Lower bounds from smaller clusters, for t d p̄ μ⁻ μ⁻

Five point charges move in continuous three-dimensional space, with H = Σ pᵢ²/2mᵢ + Σᵢ<ⱼ qᵢqⱼ/rᵢⱼ and ħ = 1. Particles 1 to 5 are t, d, p̄, μ⁻, μ⁻, with charges +1, +1, −1, −1, −1 and masses 26.58, 17.75, 8.88, 1, 1 in muon masses, so that energies are in muonic hartree. Only Coulomb forces act, and nothing decays. E is the bottom of the spectrum, at zero total momentum, with identical particles symmetric in space. Labels such as 13 name groups of particles. Bound E by splitting H.

Bounds are rounded outwards (lower ones down, upper ones up). Gaps, and percentages of them, come from the printed numbers.

If H is split into pieces, E is at least the sum of their ground energies. An attraction −g/r with kinetic energy νk²/2, where the momentum k is conjugate to the separation, has the ground energy −g²/(2ν). An isolated pair has ν = 1/mᵢ + 1/mⱼ:
attracting pairs | g | ν | energy alone
13 | 1 | 1/26.58 + 1/8.88 | −3.328
14, 15 | 1 | 1/26.58 + 1 | −0.4819
23 | 1 | 1/17.75 + 1/8.88 | −2.959
24, 25 | 1 | 1/17.75 + 1 | −0.4733

Drop the repulsions (12, 34, 35, 45) and divide each particle's kinetic energy equally among its attractions. Rounded down, the pairs get ν₁₃ = 0.06884; ν₁₄ = ν₁₅ = 0.5125; ν₂₃ = 0.07508; ν₂₄ = ν₂₅ = 0.5187, so E ≥ −½[1/0.06884 + 2 × 1/0.5125 + 1/0.07508 + 2 × 1/0.5187] ≥ −17.802. Better, particle 1 gives all to 13; 2 gives all to 23; 3 gives 0.58 to 13 and 0.42 to 23; 4 gives 0.5 to 14 and 0.5 to 24; 5 gives 0.5 to 15 and 0.5 to 25. Then ν₁₃ = 0.1029; ν₁₄ = ν₁₅ = ν₂₄ = ν₂₅ = 0.5; ν₂₃ = 0.1036, and E ≥ −½[1/0.1029 + 4 × 1/0.5 + 1/0.1036] ≥ −13.686.

At zero total momentum p₁ can be eliminated, and any combination Σcₙpₙ with cⱼ − cᵢ = 1 (and c₁ = 0) is conjugate to the separation of i and j. A semidefinite program picks
k₁₃ = 0.541p₂ + p₃ + 0.337p₄ + 0.337p₅, ν₁₃ = 0.1286
k₁₄ = 0.034p₂ + 0.02p₃ + p₄ + 0.025p₅, ν₁₄ = 0.528
k₁₅ = 0.034p₂ + 0.02p₃ + 0.025p₄ + p₅, ν₁₅ = 0.528
k₂₃ = −0.615p₂ + 0.385p₃ − 0.194p₄ − 0.194p₅, ν₂₃ = 0.1404
k₂₄ = −0.041p₂ − 0.012p₃ + 0.959p₄ − 0.009p₅, ν₂₄ = 0.53
k₂₅ = −0.041p₂ − 0.012p₃ − 0.009p₄ + 0.959p₅, ν₂₅ = 0.53
To three decimals, Σνk² is 0.094p₂² + 0.15p₃² + 1.036p₄² + 1.036p₅² + 0.075p₂·p₃ + 0.076p₂·p₄ + 0.076p₂·p₅ + 0.075p₃·p₄ + 0.075p₃·p₅ + 0.074p₄·p₅, and twice the kinetic energy is 0.094p₂² + 0.15p₃² + 1.038p₄² + 1.038p₅² + 0.075p₂·p₃ + 0.075p₂·p₄ + 0.075p₂·p₅ + 0.075p₃·p₄ + 0.075p₃·p₅ + 0.075p₄·p₅. Unrounded, the latter minus the former is positive semidefinite. So E ≥ −½[1/0.1286 + 2 × 1/0.528 + 1/0.1404 + 2 × 1/0.53] ≥ −11.231.

A triple can also keep part of a repulsion. Each takes a positive part of the kinetic form, which fixes its three ν (rounded here, with their shares of the isolated values; the rest of each is spent in triples that lack that pair). Its energy is at least inf (hφ)/φ for its Hamiltonian h and any φ > 0 (Barta). Here log φ is a polynomial of 255 terms in compactified distances, and Bernstein expansions verify the infimum. With optimized shares:
134 (and likewise 135): potential −0.15/r₁₃ − 0.61/r₁₄ + 0.6/r₃₄, with ν₁₃ = 0.02177 (14%), ν₁₄ = 0.36009 (35%), ν₃₄ = 0.20477 (18%). Its pair 13 alone would have −0.5168, and the triple is above −0.5329.
145: potential −0.34/r₁₄ − 0.34/r₁₅ + 0.4/r₄₅, with ν₁₄ = 0.2074 (20%), ν₁₅ = 0.2074 (20%), ν₄₅ = 0.6009 (30%). Its pair 14 alone would have −0.2787, and the triple is above −0.2818.
234 (and likewise 235): potential −0.115/r₂₃ − 0.41/r₂₄ + 0.4/r₃₄, with ν₂₃ = 0.02015 (12%), ν₂₄ = 0.25581 (24%), ν₃₄ = 0.13237 (12%). Its pair 24 alone would have −0.3286, and the triple is above −0.3358.
245: potential −0.54/r₂₄ − 0.54/r₂₅ + 0.6/r₄₅, with ν₂₄ = 0.3301 (31%), ν₂₅ = 0.3301 (31%), ν₄₅ = 0.2116 (11%). Its pair 24 alone would have −0.4417, and the triple is above −0.4446.
123: potential −0.7/r₁₃ − 0.77/r₂₃ + 0.88/r₁₂, with ν₁₃ = 0.1055 (70%), ν₂₃ = 0.1276 (76%), ν₁₂ = 0.0045 (4.8%). Its pair 13 alone would have −2.322, and the triple is above −2.3380.
124 (and likewise 125): potential −0.05/r₁₄ − 0.05/r₂₄ + 0.06/r₁₂, with ν₁₄ = 0.04272 (4.1%), ν₂₄ = 0.04313 (4.1%), ν₁₂ < 0.00001. Its pair 14 alone would have −0.0293, and the triple is above −0.0301.
So E ≥ −2 × 0.5329 − 0.2818 − 2 × 0.3358 − 0.4446 − 2.3380 − 2 × 0.0301 ≥ −4.862.

From above, 300 correlated Gaussians give E ≤ −3.892, in ball arithmetic. Relative to that energy:
pieces | E ≥ | gap | seconds
pairs, equal shares | −17.802 | 357% | –
pairs, tuned shares | −13.686 | 252% | –
pairs, mixed momenta | −11.231 | 189% | 0.04
triples | −4.862 | 25% | 140
Thus −4.862 ≤ E ≤ −3.892, from the row for triples. Triples close 87% of the gap that pairs leave.

The rest is uncertified. The triples' own trial energies add up to −4.794, so up to about 7.0% of their gap comes from bounding them, and the rest from the splitting. With the repulsions dropped, the best triples would give about −10.8. In the Gaussian state the repulsion is 1.91 (12), 1.18 (34, 35) and 0.300 (45), or 46% of the pairs' gap of 7.339. Each triple's mean in that state exceeds its bound. The last column is the loss, relative to |E|, of the best splitting without that triple and its copies.
triple | mean | excess, over all copies | loss without it
134 (×2) | −0.4221 | 0.2216 | 17%
145 | −0.1931 | 0.0887 | 3.3%
234 (×2) | −0.2036 | 0.2644 | 11%
245 | −0.3347 | 0.1099 | 6.1%
123 | −2.2383 | 0.0997 | 74%
124 (×2) | 0.0626 | 0.1854 | 1.4%

The relaxations' optimal ⟨1/r⟩, beside the Gaussian state's:
pairs | coupling | pairs' optimum | triples' optimum | Gaussians
12 | +1 | dropped | 0.39 | 1.91
13 | −1 | 7.78 | 3.8 | 5.71
14, 15 | −1 | 1.89 | 0.83 | 0.604
23 | −1 | 7.12 | 3.1 | 2.97
24, 25 | −1 | 1.89 | 0.83 | 0.645
34, 35 | +1 | dropped | 0.071 | 0.590
45 | +1 | dropped | under 0.03 | 0.300